An exciton in an anisotropic sheet

The reduced masses along x and y are 1 and 2. In effective atomic units H = ½p_x² + 0.25p_y² − 1/r. Enclose E, the third level with even parity under x → −x and odd parity under y → −y, in the 2D continuum.

Bounds are rounded outwards (lower ones down, upper ones up). Gaps and percentages come from the printed numbers.

Lowering every inverse mass to 0.5 leaves a Coulomb level with n = 7/2, so E ≥ −1/(2·0.5·3.5²) ≥ −0.08164.

To prove E ≥ ε, show that H − ε has at most two negative eigenvalues. For a share t of the kinetic energy, write H − ε = [t(p² + λ²)/2 − 1/r] + W. The bracket is diagonal in the Sturmians, which are Coulomb functions with the common exponent λ and ⟨1/r⟩ = 1. Its entries are tλn − 1, with n = radial nodes + |m| + ½, so only the first few are negative. W is a sum of squares ‖Xψ‖². Projecting each Xψ on a few Sturmians can only lower it, and leaves a finite matrix (Bazley–Fox).

Take t = 0.5, λ = 0.54 and ε = −0.07291, so that W = 0.25p_x² + 0.00001. Drop the last term, which is positive. Let c₁ to c₁₂ be ψ's coefficients on (n, abs(m)) = (3/2, 1), (5/2, 1), (7/2, 1), (7/2, 3), (9/2, 1), (9/2, 3), (11/2, 1), (11/2, 3), (11/2, 5), (13/2, 1), (13/2, 3), (13/2, 5). The bracket is nonnegative on all others, and on these it gives
  −0.595c₁² − 0.325c₂² − 0.055c₃² − 0.055c₄² + 0.215c₅² + 0.215c₆² + 0.485c₇² + 0.485c₈² + 0.485c₉² + 0.755c₁₀² + 0.755c₁₁² + 0.755c₁₂².
Projected on n ≤ 11/2, the term in p_x² adds
  0.04990(c₁ + (65√3/207)c₂ − (7√6/207)c₃ − 1.497c₄ − (√10/23)c₅ − (2√70/23)c₆ − 0.2058c₇ − 0.4446c₈ − (5√21/207)c₁₀ − (√210/69)c₁₁)²
  + 0.06359(c₂ + (11√2/26)c₃ + 0.1545c₄ − (3√30/65)c₅ − (6√210/65)c₆ − (11√5/65)c₇ − 0.8175c₈ − (√7/13)c₁₀ − (3√70/65)c₁₁)²
  + 0.07139(c₃ + (√15/15)c₄ + (7√15/55)c₅ + (√105/55)c₆ − (√10/5)c₇ − (2√105/15)c₈ − (√14/11)c₁₀ − (6√35/55)c₁₁)²
  + 0.1155(c₄ + (9√7/77)c₆ − (√7/14)c₈ − (3√35/14)c₉ − (3√21/154)c₁₁ − 0.3822c₁₂)²
  + 0.06443(c₅ + (√7/7)c₆ − (√210/21)c₁₀ − (2√21/7)c₁₁)²
  + 0.1105(c₆ − (√3/6)c₁₁ − (√55/6)c₁₂)².
The sum has the diagonal −0.545, −0.247, 0.0395, 0.179, 0.302, 0.488, 0.525, 0.675, 0.671, 0.797, 0.917, 0.941. Eliminating c₁₂ down to c₁ gives the pivots 0.941, 0.915, 0.790, 0.667, 0.663, 0.513, 0.454, 0.281, 0.135, 8.7e-4, −0.767, −0.598. With only two negative pivots, E ≥ −0.07291.

Now every square is projected on n ≤ N + 1 and abs(m) ≤ max abs(m) + 1. The upper bound is Rayleigh–Ritz's on n ≤ N, with its own λ, and both are checked in interval arithmetic.
N | max abs(m) | functions | λ | t | lower | upper | gap/binding | seconds, given λ
7/2 | 3 | 4 | 0.55 | 0.49 | −0.0743 | −0.0660 | 0.12 | 0.04
11/2 | 5 | 9 | 0.55 | 0.47 | −0.0716 | −0.06916 | 0.035 | 0.06
15/2 | 7 | 16 | 0.8 | 0.21 | −0.07026 | −0.06955 | 0.010 | 0.06
21/2 | 10 | 30 | 1 | 0.13 | −0.06987 | −0.069745 | 0.0018 | 0.04
29/2 | 11 | 54 | 1.2 | 0.096 | −0.069780 | −0.0697586 | 3.1e-4 | 0.05
41/2 | 13 | 98 | 1.5 | 0.062 | −0.0697636 | −0.06976045 | 4.5e-5 | 0.06
57/2 | 16 | 168 | 1.5 | 0.062 | −0.06976105 | −0.069760619 | 6.2e-6 | 0.09
81/2 | 20 | 310 | 2 | 0.034 | −0.069760677 | −0.069760637 | 5.7e-7 | 0.3
The binding energy obeys 0.069760637 ≤ −E ≤ 0.069760677, and relative gaps use its lower end. The earlier lower bounds fall short of the best upper one by 17% (heaviest mass) and 4.5% (the worked projection).

At N = 41/2 and ε = −0.0697636, W = 0.469p_x² + 0.219p_y² + 0.0000136. Without the term in p_x², the bound is −0.19; without p_y², the bound is −0.38.

Keeping only the lowest angular momenta, at N = 41/2 and the same λ, with t searched afresh:
max abs(m) | its weight in ψ at N = 81/2 (uncertified) | lower | upper
1 | 0.9092 | −0.138 | −0.0653
3 | 0.0871 | −0.101 | −0.0694
5 | 0.0036 | −0.080 | −0.0697
7 | 9.4e-5 | −0.0697640 | −0.06976000
9 | 2.1e-6 | −0.0697636 | −0.06976044

The best Ritz function's moments (uncertified) are ⟨1/r⟩ ≈ 0.140, ⟨x²⟩ ≈ 24.6, ⟨y²⟩ ≈ 96.9, ⟨p_x²⟩ ≈ 0.0315 and ⟨p_y²⟩ ≈ 0.216.

Other levels, bounded the same way:
sector | level | lower | upper | level − E ≥ | ≤
even in x, even in y | 1 | −2.79604 | −2.79515 | −2.72628 | −2.72538
odd in x, even in y | 1 | −0.260504 | −0.260501 | −0.190744 | −0.190740
odd in x, odd in y | 1 | −0.110602 | −0.110597 | −0.040842 | −0.040836
even in x, odd in y | 1 | −0.368126 | −0.368122 | −0.298366 | −0.298361

Varying the mass along y:
mass along y | binding at least | at most
0.6 | 0.031302 | 0.031304
1.4 | 0.052908 | 0.052909
2 | 0.069760 | 0.069761
2.8 | 0.090432 | 0.090434